A two-electron ZnSe quantum dot in a magnetic field

Two electrons move in a continuous plane with ħω₀ = 0.5 meV of parabolic confinement and a perpendicular field of 0.2 T. ZnSe is modelled by one band with m* = 0.16, dielectric constant 9 and |g*| = 1.1, taking 1 hartree = 27211.4 meV and μ_B = 0.057884 meV/T as exact. Is the ground state a singlet or a triplet?

Bounds on ε, on energies and on the fields at which levels change order are rounded outwards (lower ones down, upper ones up). Percentages come from the printed bounds.

In meV, ½ħω_c = 0.057884 × 0.2/0.16 = 0.0723550, ħω = √(0.5² + 0.0723550²) = 0.505208, and the effective hartree is 27211.4 × 0.16/9² = 53.7509. So the relative motion is p² + r²/4 + λ/r with λ = √(53.7509/0.505208) = 10.3147. If λ/r raises its lowest level of angular momentum m by ε, the energy is 0.505208(2 + m + ε) − 0.0723550m, less 1.1 × 0.057884 × 0.2 = 0.012734 for the triplets of odd m. Only m ≥ 0 can win.

In the free state, Bazley gives ε ≥ min(λ/⟨r⟩, 2), and first order ε ≤ λ⟨r⟩/(2m + 1). The tangent 1/r ≥ 3/2a − r²/2a³ leaves an oscillator.
m | ⟨r⟩ | Bazley | a | tangent | first order
0 | √(π/2) | 2.000 | 2.8 | 5.5257 + 1(√0.0602 − 1), so 4.771 | 12.928
1 | (3/2)√(π/2) | 2.000 | 3 | 5.1574 + 2(√0.2359 − 1), so 4.128 | 6.464
2 | (15/8)√(π/2) | 2.000 | 3.2 | 4.8350 + 3(√0.3704 − 1), so 3.660 | 4.848

Now let f be that state times n powers of r. Rayleigh–Ritz gives upper bounds, and the inner projection λ/r ≥ λ|g⟩⟨g|r|g⟩⁻¹⟨g|, on the functions g = (free Hamiltonian − energy)f, gives lower ones.
m | at λ = 0 | simple bounds | n = 8
0 | 1.010 | [3.420, 7.542] | [3.78858, 3.78859]
1 | 1.431 | [3.516, 4.697] | [3.77496, 3.77497]
2 | 1.876 | [3.725, 4.326] | [3.90914, 3.90915]
The tangent at a = 3.4 puts m = 3 above 3.967 even with the Zeeman term, and rises by about 0.28 for each further m. So the ground state is the m = 1 triplet, with the m = 0 singlet 0.01361 to 0.01363 meV higher. Of the listed m, the simple bounds would leave m = 0, 1 and 2 open.

The first five m have these energies at other fields, where a higher m may lie lower.
B (T) | ħω | λ | m = 0 | m = 1 | m = 2 | m = 3 | m = 4
0 | √(0.25 + 0²) = 0.5000 | 10.37 | [3.759, 3.760] | [3.829, 3.830] | [4.021, 4.022] | [4.296, 4.297] | [4.627, 4.628]
0.05 | √(0.25 + 0.018089²) = 0.50033 | 10.36 | [3.761, 3.762] | [3.810, 3.811] | [3.986, 3.987] | [4.241, 4.242] | [4.557, 4.558]
0.1 | √(0.25 + 0.03618²) = 0.5013 | 10.35 | [3.766, 3.767] | [3.794, 3.795] | [3.956, 3.957] | [4.190, 4.191] | [4.493, 4.494]
0.3 | √(0.25 + 0.1085²) = 0.5116 | 10.25 | [3.824, 3.825] | [3.769, 3.770] | [3.877, 3.878] | [4.032, 4.033] | [4.283, 4.284]
0.4 | √(0.25 + 0.1447²) = 0.5205 | 10.16 | [3.874, 3.875] | [3.778, 3.779] | [3.860, 3.861] | [3.979, 3.980] | [4.207, 4.208]
0.6 | √(0.25 + 0.2171²) = 0.5451 | 9.930 | [4.010, 4.011] | [3.834, 3.835] | [3.869, 3.870] | [3.919, 3.920] | [4.107, 4.108]

These selected pairs of levels provably change order:
m | n | between (T) | width/upper end | time
0 and 1 | 2 | not resolved | – | –
0 and 1 | 3 | not resolved | – | –
0 and 1 | 4 | 0.151 and 0.173 | 13% | 0.24 s
0 and 1 | 6 | 0.16730 and 0.16731 | 0.0060% | 0.20 s
1 and 3 | 8 | 0.76002 and 0.76003 | 0.0013% | 0.24 s
1 and 2 | 8 | 0.75990 and 0.75991 | 0.0013% | 0.24 s